Particular solutions in a convex pentagon

The vertices are A(0, 0), B(4, 1), C(5, 3), D(3, 3) and E(0, 2), anticlockwise. Enclose the lowest eigenvalues of the continuum −∇² with hard walls.

Bounds are rounded outwards (lower ones down, upper ones up), and the relative error ε is rounded up.

In polar coordinates about a corner, with θ = 0 on the next side and continuous across the polygon, write [ν] = J_ν(1.66r) sin νθ. If ν is a multiple of 180°/angle, this vanishes on both adjacent sides. The sum u of the terms below solves −∇²u = 1.66²u exactly, and is fitted to be small on the walls. Every fit starts from an accurate finite-element estimate of the level.

corner | angle | terms | r, θ at (2.2, 1.6) | value there
A | 75.96° | −2.96[2.370] − 1.51[4.739] | 2.720, 22.0° | −1.12044
B | 130.60° | 1.35[1.378] − 2.95[2.756] + 1.41[4.135] − 0.01[5.513] | 1.897, 98.1° | 1.66752
C | 63.43° | −3.56[2.838] | 3.130, 26.6° | −0.99165
D | 161.57° | 0.72[1.114] + 0.53[2.228] − 2.55[3.342] − 1.53[4.456] + 2.39[5.571] | 1.612, 41.8° | 0.15746
E | 108.43° | 2.04[1.660] − 1.64[3.320] + 2.94[4.980] | 2.236, 79.7° | 1.28755

side | u at its midpoint, corner by corner | proved bound on its size along the side
AB | 0.2900 − 0.2133 − 0.0792 = −0.0025 | 0.018
BC | 0.1401 − 0.5714 + 0.4409 = 0.0096 | 0.011
CD | 0.3211 − 0.6409 + 0.3144 = −0.0054 | 0.0081
DE | −0.4612 + 0.5925 − 0.1340 = −0.0027 | 0.0077
EA | −0.0667 + 0.4698 − 0.3999 = 0.0032 | 0.0067

On the disc of radius 1 about (2.2, 1.6), the angular mean of u is 1.000 J₀(1.66r), whose square integrates to 1.000²π×1²(J₀² + J₁²), with J₀ = 0.421 and J₁ = 0.575 at the rim. So ‖u‖ ≥ 1.26. Then ε = (wall maximum)√area/‖u‖ ≤ 0.018√9.5/1.26 ≤ 0.045, and Moler–Payne puts a level between 1.66²/(1 ± ε), in [2.63, 2.89]. It is λ₁, since finite elements prove λ₂ ≥ 4.23. Longer sums, with the wavenumber refitted, give:

terms | relative error ε | lower | upper | time
16 | 0.037 | 2.65 | 2.86 | 0.1 s
24 | 0.0027 | 2.749 | 2.765 | 0.2 s
32 | 0.00023 | 2.7564 | 2.7578 | 0.2 s
40 | 2.0×10⁻⁵ | 2.75705 | 2.75717 | 0.3 s
48 | 6.9×10⁻⁷ | 2.7571097 | 2.7571136 | 0.3 s

With one corner left out and all 32 terms placed at the others, ε is 0.030 without D (ν = 1.114), 0.025 without B (ν = 1.378), 0.0059 without E (ν = 1.660), 0.00059 without A (ν = 2.370) and 0.00027 without C (ν = 2.838).

Higher levels are enclosed in the same way, and numbered by finite-element bounds on their neighbours.

level | the one before ≤ | the next ≥ | ε, 48 terms | enclosure
2 | 2.76 | 6.55 | 2.1×10⁻⁶ | 4.263163 to 4.263182
3 | 4.27 | 9.32 | 4.0×10⁻⁶ | 6.632585 to 6.632639
4 | 6.64 | 9.65 | 3.4×10⁻⁶ | 9.474481 to 9.474546